Certifying the spin gap of tetramethyleneethane in the Pariser–Parr–Pople model

The molecule is C₆H₈, with the SMILES [CH2]C(=C)C([CH2])=C. Its six carbons, numbered in that order, have one π orbital each, and the five bonds are 1–2–3, 4–5, 2–4 and 4–6. The Hamiltonian is H = −t Σ hᵢⱼ + U Σ nᵢ↑nᵢ↓ + Σ Vᵢⱼ(nᵢ − 1)(nⱼ − 1), where hᵢⱼ = Σσ (c†ᵢσ cⱼσ + h.c.) hops along a bond. Here t = 2.4 eV and U = 11.13 eV. The geometry is idealized as flat, with bonds of 1.4 Å and 120° angles; 1–2–4–5 is trans. The last sum has each pair of atoms once. At r Å apart, Vᵢⱼ is the Mataga–Nishimoto form U/(1 + Ur/14.4) rounded to 0.01 eV, which at the shortest distances gives 5.35 eV at 1.40 Å, 3.87 eV at 2.425 Å and 3.52 eV at 2.80 Å.

For six π electrons in this finite lattice model, E(S) is the lowest energy with total spin S. Which spin lies lowest, and by how much?

Bounds are rounded outwards (lower ones down, upper ones up, after a tiny safety margin that can shift even round values). Gaps and percentages come from the rounded numbers.

The Hückel levels are ±4.800, ±2.400 and 0 (twice) eV, so six free electrons leave an open shell, with two in the two orbitals at 0 eV. That level is spanned by |1⟩ − |3⟩ and |5⟩ − |6⟩, which share no atom. Atoms 1, 3 and 4 form one sublattice, against three in the other, so Ovchinnikov's rule suggests S = 0.

S | multiplets | free electrons | E(S) ≤ (numerical eigenvector)
0 | 175 | −14.40 | −8.713
1 | 189 | −14.40 | −8.599
2 | 35 | −9.60 | −5.843
3 | 1 | 0.00 | 0.001

The trial states suggest Δ = E(1) − E(0) ≈ 0.114 eV, but a positive lower bound on Δ needs a lower bound on E(1) above −8.713 eV. We minimize ⟨H⟩ over moments for which ⟨A†B⟩ is a positive semidefinite matrix, and verify the dual solution in interval arithmetic. The sector enters as ⟨A†Z⟩ = 0 for Z = Σnᵢ − 6 and the total Sᶻ − S and S⁺, which annihilate a multiplet's top state. Moments are averaged over particle–hole conjugation and the four permutations of the atoms that preserve H. Rung 0 draws A and B from 1, cᵢσ, nᵢ, nᵢ↑nᵢ↓, cᵢ↑cᵢ↓ and the spins Sᵢ, and each later rung adds a family, all together with adjoints, spin-rotated images and i ↔ j.

rung | added | moments | seconds | E(0) ≥ | E(1) ≥ | Δ ≥ | Δ ≤
0 | – | 30 and 48 | 0.2 | −14.401 | −14.401 | −5.688 | 5.802
1 | nᵢ↓cᵢ↑ on the 6 atoms | 37 and 62 | 0.2 | −10.331 | −9.649 | −0.936 | 1.732
2 | c†c and cc on all 15 pairs (the D, Q and G conditions) | 91 and 191 | 0.5 | −8.841 | −8.656 | 0.057 | 0.242
3 | Sᶻᵢcⱼ↑ + S⁻ᵢcⱼ↓ on the 5 bonds | 103 and 212 | 0.7 | −8.775 | −8.646 | 0.067 | 0.176
4 | nᵢcⱼ↑ on the 5 bonds | 119 and 244 | 0.8 | −8.761 | −8.634 | 0.079 | 0.162
5 | c†ⱼ↓cᵢ↑cᵢ↓ on the 5 bonds | 139 and 284 | 0.6 | −8.748 | −8.630 | 0.083 | 0.149
6 | Sᶻᵢcₖ↑ + S⁻ᵢcₖ↓ on the 6 pairs i, k two bonds apart | 174 and 360 | 0.9 | −8.741 | −8.619 | 0.094 | 0.142
7 | the spin-½ parts of c†cc, one factor per atom, on the 6 connected triples | 260 and 555 | 3.9 | −8.722 | −8.606 | 0.107 | 0.123

Rung 2 is the first to prove Δ > 0, and the last bracket is 14% as wide as the expected gap. For the other spins, rung 1 without the condition on S⁺ gives E(S) ≥ −6.700 eV for all S ≥ 2. So the ground state is a singlet, as the sublattice count suggested, and these bounds put every other spin at least 0.107 eV higher. Here the sectors are small enough for verified Cholesky factorizations of H − E. With the numerical eigenvectors they give −8.7140 ≤ E(0) ≤ −8.7139 eV and −8.5992 ≤ E(1) ≤ −8.5991 eV, so 0.1147 ≤ Δ ≤ 0.1149 eV. The differences of each rung's two lower bounds, 0.682, 0.185, 0.129, 0.127, 0.118, 0.122 and 0.116 eV from rung 1 on, are only estimates. At rung 7, a rotation-invariant mixture with only ⟨S²⟩ ≥ 2 has 260 moments and gives E(1) ≥ −8.635 eV, a loss of 0.029 eV. Keeping Sᶻ = 1 but dropping the condition on S⁺ gives −8.606 eV, with no loss at these digits.

Some uncertified moments at rung 7, beside the symmetry-averaged trial states', are:

moment | S = 0, optimum | S = 0, trial | S = 1, optimum | S = 1, trial
⟨Sᶻ₁⟩ | 0.000 | 0.000 | 0.284 | 0.285
⟨Sᶻ₂⟩ | 0.000 | 0.000 | −0.068 | −0.069
⟨h₁₂⟩ | 1.163 | 1.164 | 1.177 | 1.178
⟨h₂₄⟩ | 0.662 | 0.660 | 0.586 | 0.582
electrons per orbital at −4.800 | 1.925 | 1.925 | 1.911 | 1.911
electrons per orbital at −2.400 | 1.807 | 1.806 | 1.824 | 1.825
electrons per orbital at 0.000 | 1.000 | 1.000 | 1.000 | 1.000
electrons per orbital at 2.400 | 0.193 | 0.194 | 0.176 | 0.175

For the plain Hubbard model on the same graph, in units of t, the first rungs give these lower bounds on Δ.

model | E(0) ≤ | E(1) ≤ | difference | rung 1 | rung 2 | rung 3 | rung 4 | rung 5 | rung 6 | rung 7
Hubbard, U = 1t | −4.880 | −4.864 | 0.016 | −0.014 | 0.013 | 0.014 | 0.015 | 0.015 | 0.015 | 0.015
Hubbard, U = 2t | −3.995 | −3.956 | 0.039 | −0.077 | 0.023 | 0.030 | 0.031 | 0.032 | 0.035 | 0.037
Hubbard, U = 4t | −2.777 | −2.722 | 0.055 | −0.217 | −0.003 | 0.022 | 0.027 | 0.032 | 0.044 | 0.051